Local-energy lower bounds in the S sector of charges −1, −1, +4 with masses 2, 1, 12

Particles 1, 2 and 3 have charges −1, −1, +4 and masses 2, 1, 12, and move in continuous space. With ħ = 1,
H = p₁²/4 + p₂²/2 + p₃²/24 − 4/r₁ − 4/r₂ + 1/r₁₂,
where r₁ and r₂ are measured from particle 3 and p₃ = −p₁ − p₂.
The S sector has L = 0 and even parity. Its continuum starts at E∞ = −96/7, the 1s energy of the pair (1, 3), whose reduced mass is 12/7. Bound the bottom E₁ of its spectrum from below without knowing any higher level, with gaps relative to the binding energy B = E∞ − E₁.

Bounds and the final range are rounded outwards (lower ends down, upper ends up). Gaps come from the printed numbers.

Barta's inequality. Take φ = exp(−S), which needn't be normalizable. Writing ψ = φf gives ⟨H⟩ = ∫ |φ|² Σᵢ|∇ᵢf|²/(2mᵢ) + ⟨Hφ/φ⟩, so E₁ is at least the infimum of the local energy Hφ/φ = V + Σᵢ(ΔᵢS − |∇ᵢS|²)/(2mᵢ). The poles of the potential V cancel if S's slope in each distance is exactly that pair's reduced mass times its attraction, here (12/7) × 4, (12/13) × 4 and −(2/3) × 1. That gives S₀ = (48/7)r₁ + (48/13)r₂ − (2/3)r₁₂ and, with θᵢ the angle at particle i,
Hφ/φ = −5851/273 + (16/7) cos θ₁ + (32/13) cos θ₂ − (192/91) cos θ₃.
This is least on a straight line, since a stationary triangle would need all three cosines' coefficients to share a strict sign. With particle 1, 2 or 3 in the middle it is −6379/273, −925/39 or −3979/273, so E₁ ≥ −925/39. Dropping the repulsion and p₃² gives −24, which is worse. From above, 140 Hylleraas terms give E₁ ≤ −18.3616, which sets the scale B ≈ 4.647.

Cubic corrections. Take S = S₀ + P/(ℓ² + r₁² + r₂²) with ℓ = 0.7, where the cubic P leaves those slopes unchanged wherever two particles meet. Hφ/φ is concave in P, so the best P solves a convex problem. Its terms were dropped one at a time, always the one least missed on a sample of triangles. The table admits them in the reverse order, and gives the best bound so far:
term added | E₁ ≥ | gap/B
r₁₂² | −925/39 | 1.2
r₁³ | −23.38 | 1.1
r₂³ | −20.78 | 0.52
r₂(r₁² − r₁₂²) | −20.41 | 0.44
r₁(r₂² − r₁₂²) | −20.26 | 0.41
r₁₂³ | −20.22 | 0.40
[r₁r₂(r₁ + r₂ − r₁₂) + r₁₂(r₁² + r₂²)/2] | −19.75 | 0.30
r₁² | −19.7 | 0.29
r₂² | −19.67 | 0.28
r₁₂(r₁² − r₂²) | −19.67 | 0.28
With all the terms, ℓ = 0.1 gives −20.29, ℓ = 0.3 gives −19.82 and ℓ = 2 gives −20.18.

Certificates. Clearing denominators turns Hφ/φ − E into a polynomial of degree 11, and its Bernstein coefficients are checked to be nonnegative on boxes of size and shape that cover all triangles, however large. With P's coefficients rounded, which can cost a little,
P = 0.59r₁₂² − 1.6r₁³ − 1.2r₂³ proves E₁ ≥ −20.79;
P = 0.49r₁₂² − 1.7r₁³ − 1.1r₂³ − 0.51r₁₂³ − 0.58r₁(r₂² − r₁₂²) − 0.82r₂(r₁² − r₁₂²) + 0.94[r₁r₂(r₁ + r₂ − r₁₂) + r₁₂(r₁² + r₂²)/2] proves E₁ ≥ −19.78. On a few triangles, the local energy of S₀ compares as follows with that for the last P, whose three parts use the unrounded slopes:
r₁, r₂, r₁₂ | Hφ/φ for S₀ | S's three slopes | V | terms linear in S | quadratic term | Hφ/φ
0.2, 0.4, 0.2 | −23.4 | 6.68, 3.18, −0.187 | −25.0 | 26.7 | −20.3 | −18.6
0.2, 0.4, 0.6 | −14.6 | 6.67, 3.33, 0.187 | −28.3 | 27.6 | −18.4 | −19.1
0.4, 0.2, 0.2 | −23.7 | 5.93, 3.67, −0.214 | −25.0 | 26.9 | −19.5 | −17.6
0.4, 0.6, 0.8 | −17.2 | 6.26, 3.08, 0.306 | −15.42 | 13.68 | −17.72 | −19.46
0.4, 2, 2 | −19.0 | 6.90, 2.43, 0.308 | −11.5 | 11.4 | −18.2 | −18.3
0.6, 0.8, 1 | −18.1 | 5.99, 3.04, 0.324 | −10.7 | 9.1 | −16.9 | −18.5
0.8, 1, 0.2 | −23.4 | 6.12, 3.16, −0.353 | −4.0 | 5.3 | −18.0 | −16.7
1, 0.4, 0.8 | −21.5 | 5.02, 3.93, 0.198 | −12.750 | 13.731 | −17.006 | −16.025

What holds the cubic bound down at ℓ = 0.7. The dual optimum (uncertified) is a distribution over the triangles where Hφ/φ is least. Each row merges nearby triangles and shows the heaviest:
weight | r₁, r₂, r₁₂
52% | 0.296, 0.503, 0.681
25% | 0.065, 0.331, 0.266 (flat)
11% | 0.241, ≈ 0, 0.241 (flat)
9% | infinitely large, as 1.00 : 0.40 : 0.60 (flat)
3% | infinitely large, as 0.08 : 1.00 : 0.92 (flat)
< 1% | all others

Higher degrees. Take S = S₀ + P/(ℓ² + r₁² + r₂²)ⁿ, with P of degree 2n + 1 and ℓ from a coarse scan:
n | coefficients | ℓ | E₁ ≥ | gap/B | seconds
1 | 10 | 0.7 | −19.67 | 0.28 | 2
2 | 40 | 0.4 | −18.541 | 0.039 | 10
3 | 98 | 0.3 | −18.3953 | 0.0073 | 50
So −18.3953 ≤ E₁ ≤ −18.3616. The binding energy lies between 4.6473 and 4.6811.